Does a sum of classical squares stay positive?

(a) On the line, with [x, p] = i, let H be the Weyl-ordered operator with the symbol h = (x²/2 + p²)² + p². Prove or refute the claim H ≥ 0, and enclose E₀, the infimum of ⟨H⟩.
(b) As in (a), with h = (3x² + p²)² + p².

Bounds are rounded outwards (lower ones down, upper ones up). Gaps and percentages come from the rounded numbers as printed.

(a) Expanded, h = x⁴/4 + x²p² + p⁴ + p². Weyl ordering turns x²p² into px²p − 1/2. So H = p⁴ + px²p + p² + (1/4)x⁴ − 1/2.

H is real, so take ψ real. Products are reduced by parts: ∫fψψ′ = −½∫f′ψ², ∫fψ′ψ″ = −½∫f′ψ′² and ∫fψψ″ = ∫(½f″ψ² − fψ′²).

The squares
  ‖ψ″ − (1/2)x²ψ + (11/15)ψ‖² = ⟨p⁴ + px²p − (22/15)p² + (1/4)x⁴ − (11/15)x² − 104/225⟩
  (37/15)‖ψ′ + (20/37)xψ‖² = ⟨(37/15)p² + (80/111)x² − 4/3⟩
  (7/555)‖xψ‖² = ⟨(7/555)x²⟩
add up to ⟨H − 583/450⟩, so E₀ ≥ 583/450 > 1.2955.

The state e^(−x²/3) has ⟨p⁴⟩ = 1/3, ⟨px²p⟩ = 3/4, ⟨p²⟩ = 1/3 and ⟨x⁴⟩ = 27/16, so E₀ ≤ 1/3 + 3/4 + 1/3 + 27/64 − 1/2 = 257/192 < 1.3386.

So 1.2955 ≤ E₀ ≤ 1.3386, a gap of 3.2% of |E₀|. Numerically (uncertified) E₀ ≈ 1.33489. On the same scale the lower bound misses it by 3.0%, and the upper by 0.28%. The claim holds here. It can fail: the symbol x²p² gives px²p − 1/2, whose infimum is −1/4.

(b) Expanded, h = 9x⁴ + 6x²p² + p⁴ + p². So H = p⁴ + 6px²p + p² + 9x⁴ − 3.

The squares
  ‖ψ″ − 3x²ψ + (9/5)ψ‖² = ⟨p⁴ + 6px²p − (18/5)p² + 9x⁴ − (54/5)x² − 69/25⟩
  (23/5)‖ψ′ + (35/23)xψ‖² = ⟨(23/5)p² + (245/23)x² − 7⟩
  (17/115)‖xψ‖² = ⟨(17/115)x²⟩
add up to ⟨H − 169/25⟩, so E₀ ≥ 169/25 = 6.76.

The state e^(−5x²/6) has ⟨p⁴⟩ = 25/12, ⟨px²p⟩ = 3/4, ⟨p²⟩ = 5/6 and ⟨x⁴⟩ = 27/100, so E₀ ≤ 25/12 + 9/2 + 5/6 + 243/100 − 3 = 1027/150 < 6.8467.

So 6.7600 ≤ E₀ ≤ 6.8467, a gap of 1.3% of |E₀|. Numerically (uncertified) E₀ ≈ 6.84614. On the same scale the lower bound misses it by 1.3%, and the upper by 0.0082%. The claim holds here.